Bounding an observable with 2-RDM conditions: 10 electrons in 7 orbitals of the cation [OH+]=NCl

The cation ClHNO⁺ (SMILES [OH+]=NCl). It lies in the xy plane. Bond lengths in Å: O–N 1.22; N–Cl 1.62. We keep 10 electrons in 7 localized RHF/6-31G* orbitals, and freeze the other 22. Filled in the mean field: 1 = σ(N–Cl), 2 = s(Cl), 3 = πz(O–N), 4 = pz(Cl), 5 = p(Cl). Empty: 6 = πz*(O–N), 7 = σ*(N–Cl).

H = Σ h_pq E_pq + ½ Σ (pq|rs)(E_pq E_rs − δ_qr E_ps), where E_pq = a_p†a_q + b_p†b_q, and a and b annihilate up and down electrons. Our bounds are for this finite model, defined by these rounded integrals, with h_pq = h_qp, (pq|rs) = (qp|rs) = (rs|pq) and all others zero. Repulsion integrals under 8 were replaced by their mean field. All energies are in millihartree.
h11 = −5270, h22 = −4979, h33 = −3716, h44 = −4487, h55 = −4490, h66 = −3838, h77 = −4248, h12 = −292, h15 = 31, h17 = 145, h25 = 21, h27 = 235, h34 = −103, h36 = 301, h46 = −121
(11|11) = 746, (11|22) = 406, (11|33) = 365, (11|44) = 454, (11|55) = 431, (11|66) = 508, (11|77) = 597, (22|22) = 619, (22|33) = 209, (22|44) = 504, (22|55) = 537, (22|66) = 285, (22|77) = 445, (33|33) = 659, (33|44) = 252, (33|55) = 228, (33|66) = 498, (33|77) = 333, (44|44) = 502, (44|55) = 464, (44|66) = 338, (44|77) = 440, (55|55) = 544, (55|66) = 297, (55|77) = 432, (66|66) = 585, (66|77) = 457, (77|77) = 545
(12|12) = 24, (13|13) = 8, (14|14) = 32, (15|15) = 21, (16|16) = 27, (17|17) = 152, (24|24) = 96, (25|25) = 113, (26|26) = 15, (27|27) = 61, (34|34) = 11, (36|36) = 132, (45|45) = 27, (46|46) = 59, (47|47) = 24, (57|57) = 24, (67|67) = 24
(11|12) = 43, (11|17) = 88, (11|27) = −85, (11|34) = 35, (11|36) = −99, (11|46) = −40, (22|12) = −9, (22|17) = −100, (22|27) = 33, (22|34) = −9, (22|36) = −36, (22|46) = 89, (33|15) = −10, (33|17) = 84, (33|25) = −11, (33|27) = −34, (33|34) = −11, (33|36) = 108, (33|46) = −81, (44|12) = 22, (44|17) = −56, (44|27) = −27, (44|36) = −47, (44|46) = 59, (55|12) = 19, (55|17) = −80, (55|27) = −18, (55|36) = −36, (55|46) = 62, (66|17) = 129, (66|27) = −48, (66|34) = 29, (66|36) = −61, (66|46) = −91, (77|12) = 18, (77|17) = 47, (77|27) = −42, (77|34) = 22, (77|36) = −80, (77|46) = −12
(12|17) = −15, (12|27) = −34, (13|14) = 10, (13|16) = −14, (13|67) = −12, (14|16) = −15, (14|24) = 23, (14|26) = 8, (14|47) = −17, (14|67) = −19, (15|25) = 19, (15|57) = −20, (16|37) = −10, (16|47) = −8, (16|67) = 22, (17|27) = −14, (17|34) = 21, (17|36) = −39, (17|46) = −71, (23|24) = −8, (24|26) = 38, (24|47) = −22, (25|57) = −22, (27|36) = 11, (27|46) = 15, (34|36) = −34, (34|46) = −14, (36|46) = 13, (37|67) = −10, (45|56) = 9

We want two-sided bounds on A = E63², twice the amplitude for moving a pair from πz(O–N) to πz*(O–N), in the lowest singlet. Which conditions matter for it? The variational 2-RDM (two-electron reduced density matrix) lower bound, or bootstrap, is a semidefinite program. Its unknowns are the one- and two-body moments (expectation values), and it minimizes ⟨H⟩ under conditions that the true state meets. The moments that it finds, the minimizer, need not be those of any state. They can be taken real, and averaged over spin rotations and the changes of orbitals' signs that leave H unchanged. We start with the sum rules ⟨N⟩ = 10, ⟨E_pq N⟩ = 10⟨E_pq⟩ and ⟨S²⟩ = 0, and with ⟨O†O⟩ ≥ 0 for every O that removes two electrons (the P condition), adds two (Q) or moves one (G). To bound A, we minimize ⟨A⟩ or ⟨−A⟩ instead, with the ceiling ⟨H⟩ ≤ −28133.59, which is just above the energy of the trial state. At each step we try further conditions, going on to larger ones, up to a limit, if none gains much. We shortlist them by their results, and from that list keep the cheapest that narrows the range at least nine tenths as much as the best. Tables also give the gain in the energy bound.

For orbital 1, say, n1 = E11, m1 = 2 − n1, S1 is its spin, and z1, s1 and d1 project on zero, single and double occupation. A configuration lists the number of electrons in each orbital. We compare with a trial state, here the lowest singlet eigenvector, at −28133.597. Its main configurations, with their weights rounded down, are 2222200 94.8%, 2202220 1.6%, 1221211 1.0%, 0222202 0.62%, 2221210 0.45%, 2220220 0.37%. Numbers are computed in floating point unless they are called proved. Proved bounds are rounded outwards. Unproved energies and gains can be off by 1 in their last digit, as we round them so that they add up. Working uses the printed numbers, an expectation value given without working uses the unrounded moments, and a 0 may be a small number rounded.

The trial state has ⟨A⟩ = −0.2542. Adding λA to H, made Hermitian, would change its energy by λ⟨A⟩ − ½χλ² to second order, with χ = 1.95 per hartree. So actual states with a small extra energy g can shift ⟨A⟩ by about √(2χg). P, Q and G bound the energy by −28135.998, which is g = 2.408 below the ceiling, and that suggests a range of ±0.0969. Diagonalizing H + λA for all λ shows that actual singlet states within that g shift it by −0.0953 and +0.0982 at most.

Step 1. The range is −0.3562 to −0.1624, a width of 0.1938. We always look at the end that is further from the trial state's value. Here that is the lower end, the minimizer of ⟨A⟩. We show a few of the moments, rounded, in units of 10⁻⁴. We mostly pick ones that differ a lot from the trial state's, or that A or a test below depends on.
moment | meaning | trial state | minimizer
m3 | holes in πz(O–N) | 384 | 748
m4 | holes in pz(Cl) | 256 | 237
n6 | electrons in πz*(O–N) | 638 | 971
z3 | πz(O–N) empty | 169 | 339
m3n6 | holes in πz(O–N) times electrons in πz*(O–N) | 724 | 1433
E63 | an electron from πz(O–N) to πz*(O–N) | −623 | −837
E63² | a pair from πz(O–N) to πz*(O–N) | −2542 | −3562
Against the trial state, the minimizer changes the terms of H that move no electrons by +19.67. Among the others, it saves most on moving a pair from πz(O–N) to πz*(O–N) (−13.47).
With K = n6 + n7 electrons excited, ⟨K(K − 1)⟩/⟨K⟩ would be 1 for double excitations alone. It is 0.97 in the trial state and 1.15 in the minimizer, whose excitations come in larger bunches.

In the first two steps we search separately for broken equations ⟨[H, E_pq]⟩ = 0, and may reserve a numbered test for one of them, even if other kinds of test promise more. To find the other numbered tests, we scan thousands of simple inequalities at the minimizer, and pick a few that it breaks, favouring short ones with a large estimated gain.

(1) An eigenstate's energy doesn't change to first order when πz*(O–N) is rotated into πz(O–N), so ⟨[H, E36]⟩ = 0. We write out the commutator's largest terms, with the moments as plain numbers, and add the others last.
⟨[H, E36]⟩ = ⟨169 E63² − 647 E63 − 84.5 m3n6 + 109 m3 − 216 z3 + 62 n6 − 184 m1 + …⟩ = 169(−0.3562) − 647(−0.0837) − 84.5(0.1433) + 109(0.0748) − 216(0.0339) + 62(0.0971) − 184(0.0291) + 10.36 ≈ −6.3, which is impossible.

(2) An odd number of electrons in πz(O–N) and pz(Cl) leaves a net spin. With Y = m3 + m4 − 2 n6 + 1 and T = S3 + S4, Y + 2Tz is odd, so its square is at least 1, and averaging over rotations gives 3Y² + 4T² ≥ 3.
⟨Y²⟩ = ⟨1 + 3 m3 + 3 m4 + 2 z3 + 2 z4 + 8 d6 + 2 m3m4 − 4 m3n6 − 4 m4n6⟩ = 10000 + 3(748) + 3(237) + 2(339) + 2(52) + 8(375) + 2(26) − 4(1433) − 4(332) = 9729
⟨T²⟩ = ⟨¾ s3 + ¾ s4 + 2 S3·S4⟩ = ¾(69) + ¾(132) + 2(1) ≈ 153
⟨3Y² + 4T² − 3⟩ = 3(9729) + 4(153) − 30000 = −201, which is impossible. The trial state gives 175.

Erdahl's T1 condition is ⟨O†O + OO†⟩ ≥ 0 for any sum O of products of three annihilators. The three-body terms cancel. T2 is like T1, but for products of a creator followed by two annihilators. T2′ extends T2 by letting each of its two squares add its own single annihilators, on any of the same orbitals, to O. Braces limit O to some orbitals. Three sets in braces give the orbitals for each of O's three factors. Doublet or quartet limits O to that spin. We can ask that a few orbitals have a positive reduced density matrix, with only the electron numbers and spins that the other orbitals can complete. Its higher moments are new unknowns, shared with any other condition on those orbitals. The Brillouin conditions are ⟨[H, E_pq]⟩ = 0, which holds in any eigenstate.
A condition's cost is its number of Lagrange multipliers: one for an equation or inequality, and r(r + 1)/2 for each spin block with r rows, which makes 3724 for P, Q and G.
To search for good orbitals for a type of condition, we estimate the gains of many choices for the end that we look at, solve with up to three of the most promising, and list the best for that end. Other candidates may just take the orbitals of a numbered test. In all we solve with 18 conditions, and list 10.
condition | cost | energy gain | least ⟨A⟩ | greatest ⟨A⟩ | width
(1) alone | 1 | 0.000 | −0.3556 | −0.1625 | 0.1931
Brillouin conditions | 21 | 0.000 | −0.3555 | −0.1628 | 0.1927
doublet T1 on {3,4,6} | 36 | 0.055 | −0.3543 | −0.1628 | 0.1915
T1 on {3,4,6} | 37 | 0.055 | −0.3543 | −0.1628 | 0.1915
density matrix of {3,4,6} | 91 | 0.168 | −0.3522 | −0.1657 | 0.1865
T2 on {1,3}†{1,3}{6,7} | 172 | 0.198 | −0.3488 | −0.1633 | 0.1855
T1 on {1,3,4,6} | 220 | 0.142 | −0.3523 | −0.1642 | 0.1881
density matrices of {1,3,7}, {3,4,6} and {4,6,7} | 273 | 0.557 | −0.3405 | −0.1710 | 0.1695
T2′ on {1,7}†{3,4,6}{3,4,6} | 427 | 0.236 | −0.3478 | −0.1642 | 0.1836
T1 on {3,6}{1,4,6}{1,3,4,7} | 480 | 0.402 | −0.3451 | −0.1684 | 0.1767
The Brillouin conditions close 0% of the energy gap, and 1% of the range. We keep the density matrices of {1,3,7}, {3,4,6} and {4,6,7}.

Step 2. We look at the lower end, the minimizer of ⟨A⟩.
moment | meaning | trial state | minimizer
m3 | holes in πz(O–N) | 384 | 678
n6 | electrons in πz*(O–N) | 638 | 921
m3n6 | holes in πz(O–N) times electrons in πz*(O–N) | 724 | 1297
E63 | an electron from πz(O–N) to πz*(O–N) | −623 | −782
E63² | a pair from πz(O–N) to πz*(O–N) | −2542 | −3405

We solve with 28 conditions, and list 10. From a long list like this one we also drop some at random, but never the best of all for that end.
condition | cost | energy gain | least ⟨A⟩ | greatest ⟨A⟩ | width
Brillouin conditions | 21 | 0.002 | −0.3397 | −0.1714 | 0.1683
density matrix of {1,2,7} | 91 | 0.077 | −0.3387 | −0.1725 | 0.1662
density matrices of {1,2,3} and {1,2,7} | 182 | 0.086 | −0.3386 | −0.1729 | 0.1657
T1 on {3,4,6,7} | 220 | 0.000 | −0.3405 | −0.1711 | 0.1694
doublet T1 on {3,6}{1,2,7}{3,4,6} | 300 | 0.129 | −0.3370 | −0.1730 | 0.1640
T2 on {3,4}†{3,6}{1,2,7} | 378 | 0.193 | −0.3351 | −0.1741 | 0.1610
density matrix of {1,3,6,7} | 507 | 0.569 | −0.3253 | −0.1841 | 0.1412
T1 on {1,4,6}{3,4,6}{1,3,6,7} | 650 | 0.156 | −0.3366 | −0.1741 | 0.1625
T1 on {1,3,4,6,7} | 875 | 0.165 | −0.3365 | −0.1745 | 0.1620
quartet T2 on {1,2,3,4,6}†{1,4,6,7}{3,4,6,7} | 1275 | 0.564 | −0.3258 | −0.1842 | 0.1416
We keep the density matrix of {1,3,6,7}.

Step 3. We look at the lower end, the minimizer of ⟨A⟩. The unit is now 10⁻⁵.
moment | meaning | trial state | minimizer
m3 | holes in πz(O–N) | 3841 | 6248
n6 | electrons in πz*(O–N) | 6379 | 8720
z5 | p(Cl) empty | 37 | 49
S1·S5 | spin correlation of σ(N–Cl) and p(Cl) | 0 | 9
E63² | a pair from πz(O–N) to πz*(O–N) | −25418 | −32529

(3) The spin of σ(N–Cl) can couple to p(Cl) only while that holds one electron, and S1·S5 is −¾ in a singlet and ¼ in a triplet. So S1·S5 ≤ ¼ s5.
⟨¼ s5 − S1·S5⟩ = ¼(4) − 9 = −8, which is impossible. The trial state gives 0.3.

(4) The spin of p(Cl) can't pair fully with pz(Cl) and πz*(O–N) at once. They have spin j ≤ 1, and its product with a spin ½ is at least −(j + 1)/2. So S5·(S4 + S6) ≥ −s5.
⟨s5 + S4·S5 + S5·S6⟩ = 4 + 0 + (−12) = −8, which is impossible. The trial state gives 0.4.

We solve with 36 conditions, and list 10.
condition | cost | energy gain | least ⟨A⟩ | greatest ⟨A⟩ | width
density matrix of {1,5} | 15 | 0.011 | −0.3250 | −0.1844 | 0.1406
Brillouin conditions | 21 | 0.000 | −0.3249 | −0.1844 | 0.1405
(3) for every choice of orbitals | 42 | 0.010 | −0.3250 | −0.1844 | 0.1406
T2′ on {1,2} | 81 | 0.011 | −0.3250 | −0.1844 | 0.1406
density matrix of {4,5,6} | 91 | 0.010 | −0.3250 | −0.1844 | 0.1406
quartet T2 on {2,3,4,6,7}†{1,3,4,6,7}{2,3,4,6,7} | 2850 | 0.436 | −0.3119 | −0.1970 | 0.1149
T2′ on {1,2,4}†{1,6,7}{1,2,4,7} | 2863 | 0.100 | −0.3230 | −0.1873 | 0.1357
T2′ on {1,2,3,4,6}†{6,7}{2,4,6,7} | 2953 | 0.394 | −0.3136 | −0.1960 | 0.1176
T2 on {1,2,3,4,6,7}†{1,6,7}{1,2,3,4,6,7} | 15831 | 0.636 | −0.3045 | −0.2044 | 0.1001
T2′ on {1,2,3,4,6,7}†{1,6,7}{1,2,3,4,6,7} | 17853 | 0.938 | −0.2908 | −0.2176 | 0.0732
We keep T2′ on {1,2,3,4,6,7}†{1,6,7}{1,2,3,4,6,7}.

For comparison, we add whole conditions to P, Q and G in place of ours.
condition | cost | energy gap | width | width with the Brillouin conditions too
all of T1 | 6958 | 1.404 | 0.1483 | 0.1476
all of T2′ | 74781 | 0.088 | 0.0385 | 0.0384

For the conditions that we kept, the Lagrange multipliers write A and −A as constants plus terms with nonnegative expectation values (sum-of-squares certificates, too long to print). Rounding them and the trial state, checking in exact arithmetic and rounding the result outwards proves −0.2909 ≤ ⟨A⟩ ≤ −0.2176.